Lower bounds from smaller clusters, for K⁺ π⁺ K⁻ μ⁻

Four point charges move in continuous three-dimensional space, with H = Σ pᵢ²/2mᵢ + Σᵢ<ⱼ qᵢqⱼ/rᵢⱼ and ħ = 1. Particles 1 to 4 are K⁺, K⁻, π⁺, μ⁻, with charges +1, −1, +1, −1 and masses 4.672, 4.672, 1.321, 1 in muon masses, so that energies are in muonic hartree. Only Coulomb forces act, and nothing decays. E is the bottom of the spectrum, at zero total momentum. Labels such as 12 name groups of particles. Bound E by splitting H.

Bounds are rounded outwards (lower ones down, upper ones up), with each ν in the sums over pairs rounded down. Gaps, and percentages of them, come from the printed numbers.

If H is split into pieces, E is at least the sum of their ground energies. An attraction −g/r with kinetic energy νk²/2, where the momentum k is conjugate to the separation, has the ground energy −g²/(2ν). An isolated pair has ν = 1/mᵢ + 1/mⱼ:
attracting pairs | g | ν | energy alone
12 | 1 | 1/4.672 + 1/4.672 | −1.168
14 | 1 | 1/4.672 + 1 | −0.4118
23 | 1 | 1/4.672 + 1/1.321 | −0.5149
34 | 1 | 1/1.321 + 1 | −0.2846

Drop the repulsions (13, 24) and divide each particle's kinetic energy equally among its attractions. Rounded down, the pairs get ν₁₂ = 0.2140; ν₁₄ = 0.6070; ν₂₃ = 0.4855; ν₃₄ = 0.8785, so E ≥ −½[1/0.2140 + 1/0.6070 + 1/0.4855 + 1/0.8785] ≥ −4.7592. Better, particle 1 gives all to 12; 2 gives all to 12; 3 gives 0.77 to 23 and 0.23 to 34; 4 gives 0.59 to 14 and 0.41 to 34. Then ν₁₂ = 0.4280; ν₁₄ = 0.59; ν₂₃ = 0.5828; ν₃₄ = 0.5841, and E ≥ −½[1/0.4280 + 1/0.59 + 1/0.5828 + 1/0.5841] ≥ −3.7297.

At zero total momentum p₁ can be eliminated, and any combination Σcₙpₙ with cⱼ − cᵢ = 1 (and c₁ = 0) is conjugate to the separation of i and j. A semidefinite program picks
k₁₂ = p₂ + 0.62p₃ + 0.41p₄, ν₁₂ = 0.406
k₁₄ = 0.1p₂ + 0.26p₃ + p₄, ν₁₄ = 0.819
k₂₃ = −0.12p₂ + 0.88p₃ + 0.2p₄, ν₂₃ = 0.73
k₃₄ = −0.04p₂ − 0.45p₃ + 0.55p₄, ν₃₄ = 0.945
To three decimals, Σνk² is 0.426p₂² + 0.968p₃² + 1.202p₄² + 0.426p₂·p₃ + 0.42p₂·p₄ + 0.421p₃·p₄, and twice the kinetic energy is 0.428p₂² + 0.971p₃² + 1.214p₄² + 0.428p₂·p₃ + 0.428p₂·p₄ + 0.428p₃·p₄. Unrounded, the latter minus the former is positive semidefinite. So E ≥ −½[1/0.406 + 1/0.819 + 1/0.73 + 1/0.945] ≥ −3.0561.

A triple can also keep part of a repulsion. Each takes a positive part of the kinetic form, which fixes its three ν (rounded here, with their shares of the isolated values; the rest of each is spent in triples that lack that pair). Its energy is at least inf (hφ)/φ for its Hamiltonian h and any φ > 0 (Barta). Here log φ is a polynomial of 255 terms in compactified distances, and Bernstein expansions verify the infimum. With optimized shares:
124: potential −0.48/r₁₂ − 0.79/r₁₄ + 0.76/r₂₄, with ν₁₂ = 0.2060 (48%), ν₁₄ = 0.5526 (46%), ν₂₄ = 0.2132 (18%). Its pair 14 alone would have −0.5647, and the triple is above −0.56920.
123: potential −0.52/r₁₂ − 0.79/r₂₃ + 0.77/r₁₃, with ν₁₂ = 0.2216 (52%), ν₂₃ = 0.5081 (52%), ν₁₃ = 0.2036 (21%). Its pair 23 alone would have −0.6142, and the triple is above −0.61957.
234: potential −0.21/r₂₃ − 0.5/r₃₄ + 0.24/r₂₄, with ν₂₃ = 0.3480 (36%), ν₃₄ = 0.8186 (47%), ν₂₄ = 0.1367 (11%). Its pair 34 alone would have −0.1527, and the triple is above −0.15378.
134: potential −0.21/r₁₄ − 0.5/r₃₄ + 0.23/r₁₃, with ν₁₄ = 0.4572 (38%), ν₃₄ = 0.8517 (48%), ν₁₃ = 0.0728 (7.5%). Its pair 34 alone would have −0.1468, and the triple is above −0.14794.
So E ≥ −0.56920 − 0.61957 − 0.15378 − 0.14794 ≥ −1.4905.

Alternatively, keep all six forces. At each distance R of its nuclei, a hydrogen molecule's electrons lie above the clamped curve W(R), which includes 1/R and is bounded below separately. Let −ε(s) be the resulting lower bound on the nuclear motion sk²/2 + W, so that ε(0) = 1.1746. Let 2 and 4 play the molecule's electrons, with an inverse mass of at least a = 0.214, and keep only the relative motion of 1 and 3, whose inverse masses, rounded down, add up to ν = 0.971. Scaling gives s = ν/a ≥ 4.5, and E ≥ −ε/a = −1.0118/0.214 ≥ −4.7281. Better, give a share θ of the whole potential to this molecule, with a = 0.214, and the rest to a second, of opposite charges, in which 1 and 3 play the electrons, with inverse mass b = 0.214. What is left lets the nuclei vibrate with s = (0.971 − 2b)/a ≥ 2.5 and (1.214 − 2a)/b ≥ 3.6. So E ≥ −1.0118θ²/a − 1.0118(1 − θ)²/b, whose maximum, near θ = 0.500, is at least −2.3641. The value ε = 1.0118 isn't set by the well, but is all that is proved about W beyond R = 170.

From above, the separately calculated fragments 12 + 34 give E ≤ −1.4525, which 200 correlated Gaussians don't improve. Relative to that energy:
pieces | E ≥ | gap | seconds
pairs, equal shares | −4.7592 | 228% | –
pairs, tuned shares | −3.7297 | 157% | –
pairs, mixed momenta | −3.0561 | 110% | 0.05
triples | −1.4905 | 2.6% | 120
one hydrogen molecule | −4.7281 | 226% | –
two hydrogen molecules | −2.3641 | 63% | –
Thus −1.4905 ≤ E ≤ −1.4525, from the row for triples. Triples close 98% of the gap that pairs leave.

The rest is uncertified. The triples' own trial energies add up to −1.4785, so up to about 32% of their gap comes from bounding them, and the rest from the splitting. With the repulsions dropped, the best triples would give about −2.98. The last column is the loss, relative to |E|, of the best splitting without that triple and its copies.
triple | loss without it
124 | 21%
123 | 26%
234 | 5.1%
134 | 5.1%